Quantum Max Cut on a graph with 9 vertices and 15 edges

On 9 qubits, hᵢⱼ = (1 − SWAPᵢⱼ)/2 projects on a singlet. Bound the top eigenvalue λ of Σ hᵢⱼ over the 15 edges 1–2, 1–5, 1–6, 2–3, 2–7, 3–4, 3–7, 4–5, 4–9, 5–6, 5–8, 6–7, 7–8, 7–9, 8–9.

Bounds are rounded outwards (lower ones down, upper ones up). Percentages come from the printed bounds, and the share of λ that the matching achieves is rounded down.

Any state's score bounds λ from below. A maximum cut, {1,3,5,7,9} | {2,4,6,8}, misses 1–5, 3–7, 7–9, and scores 12/2 as a product state. Singlets on the matching 1–2, 3–7, 4–9, 5–8 leave 1/4 on the other edges, and score 4 + 11/4 = 6.75.

From above, a star of d edges has Σh ≤ (d+1)/2, so the positive parts of 2⟨h⟩ − 1 form a fractional matching. Its dual, yᵢ + yⱼ ≥ 1 with y = 1/2 on every vertex, gives λ ≤ (15 + 4.5)/2 = 9.75.

Squares of Hermitian operators are nonnegative, and expand by h² = h and {hᵢⱼ, hᵢₖ} = (hᵢⱼ + hᵢₖ − hⱼₖ)/2.
  (7 − 5h₁₂ − 3(h₁₅ + h₁₆))² = 49 − 30h₁₂ − 21(h₁₅ + h₁₆) − 7.5(h₂₅ + h₂₆) − 4.5h₅₆, weight 19
  (4 − 3h₁₂ − 2h₂₃ − h₂₇)² = 16 − 10.5h₁₂ − 8h₂₃ − 4.5h₂₇ − 3h₁₃ − 1.5h₁₇ − h₃₇, weight 31
  (7 − 4(h₃₄ + h₄₉) − 2h₄₅)² = 49 − 28(h₃₄ + h₄₉) − 16h₄₅ − 4(h₃₅ + h₅₉) − 8h₃₉, weight 32
  (3 − (h₁₅ + h₄₅ + h₅₆) − 2h₅₈)² = 9 − 3(h₁₅ + h₄₅ + h₅₆) − 5h₅₈ − 0.5(h₁₄ + h₁₆ + h₄₆) − (h₁₈ + h₄₈ + h₆₈), weight 129
  (8 − 4(h₁₆ + h₅₆) − 5h₆₇)² = 64 − 30(h₁₆ + h₅₆) − 35h₆₇ − 8h₁₅ − 10(h₁₇ + h₅₇), weight 14
  (6 − (h₂₇ + h₇₈) − 2(h₃₇ + h₇₉) − 4h₆₇)² = 36 − 6.5(h₂₇ + h₇₈) − 12(h₃₇ + h₇₉) − 20h₆₇ − (h₂₃ + h₂₉ + h₃₈ + h₈₉) − 2(h₂₆ + h₃₉ + h₆₈) − 0.5h₂₈ − 4(h₃₆ + h₆₉), weight 20
  (7 − 4(h₅₈ + h₈₉) − 2h₇₈)² = 49 − 28(h₅₈ + h₈₉) − 16h₇₈ − 4(h₅₇ + h₇₉) − 8h₅₉, weight 9
  (3 − 2(h₂₃ + h₂₇ + h₃₇))² = 9 − 6(h₂₃ + h₂₇ + h₃₇), weight 105
  (3 − 2(h₇₈ + h₇₉ + h₈₉))² = 9 − 6(h₇₈ + h₇₉ + h₈₉), weight 104
The weighted sum is ≥ 0, with constant 19×49 + 31×16 + 32×49 + 129×9 + 14×64 + 20×36 + 9×49 + 105×9 + 104×9 = 8094. Dropping non-edges, each coefficient of −h should reach 898:
  1–2: 19×30 + 31×10.5 = 895.5, short by 2.5
  1–5: 19×21 + 129×3 + 14×8 = 898
  1–6: 19×21 + 129×0.5 + 14×30 = 883.5, short by 14.5
  2–3: 31×8 + 20×1 + 105×6 = 898
  2–7: 31×4.5 + 20×6.5 + 105×6 = 899.5
  3–4: 32×28 = 896, short by 2
  3–7: 31×1 + 20×12 + 105×6 = 901
  4–5: 32×16 + 129×3 = 899
  4–9: 32×28 = 896, short by 2
  5–6: 19×4.5 + 129×3 + 14×30 = 892.5, short by 5.5
  5–8: 129×5 + 9×28 = 897, short by 1
  6–7: 14×35 + 20×20 = 890, short by 8
  7–8: 20×6.5 + 9×16 + 104×6 = 898
  7–9: 20×12 + 9×4 + 104×6 = 900
  8–9: 20×1 + 9×28 + 104×6 = 896, short by 2
Since h ≤ 1, λ ≤ (8094 + 37.5)/898 < 9.0552.

Diagonalization certifies 8.15594 ≤ λ ≤ 8.15595. Measured from the lower end, the stars are 20% off and these squares 11%. At level k of a hierarchy, a semidefinite program finds the best sum of squares of degree-k polynomials in Paulis or swaps:
  Pauli level 1 (36 moments): λ ≤ 11.1422, 37% off
  swap level 1 (414 moments): λ ≤ 8.4303, 3.4% off
  Pauli level 2 (414 moments, 0.1 s): λ ≤ 8.2818, 1.5% off
  swap level 1 plus products of two edges (1447 moments, 2 s): λ ≤ 8.15595, <0.001% off

Uncertified ⟨h⟩ at swap level 1 (in brackets, the top eigenstate): 0.80 (0.85) on 1–2, 0.38 (0.27) on 1–5, 0.55 (0.58) on 1–6, 0.49 (0.29) on 2–3, 0.47 (0.57) on 2–7, 0.67 (0.63) on 3–4, 0.44 (0.43) on 3–7, 0.53 (0.56) on 4–5, 0.71 (0.72) on 4–9, 0.48 (0.41) on 5–6, 0.75 (0.80) on 5–8, 0.74 (0.73) on 6–7, 0.39 (0.40) on 7–8, 0.39 (0.36) on 7–9, 0.63 (0.56) on 8–9. The relaxation puts 12.210 on the 36 pairs within {1…9}, where a total spin ≥ 1/2 allows (9 − 1)(9 + 3)/8 = 12. That constraint alone gives 8.3677, closing 23% of the gap.

Total spin 9/2 scores 0. For each lower total spin S, the top eigenvalue, and its bound from swap level 1 with ⟨hS²⟩ = S(S+1)⟨h⟩ imposed:
  S = 7/2, irrep [8,1], dimension 9 − 1 = 8: 3.204; bound 3.209
  S = 5/2, irrep [7,2], dimension 36 − 9 = 27: 5.755; bound 5.836
  S = 3/2, irrep [6,3], dimension 84 − 36 = 48: 7.187; bound 7.468
  S = 1/2, irrep [5,4], dimension 126 − 84 = 42: 8.156; bound 8.362
Only S = 1/2 has a bound reaching λ.

By the printed squares alone, the matching achieves 6.75/9.0552 ≥ 74.5% of λ.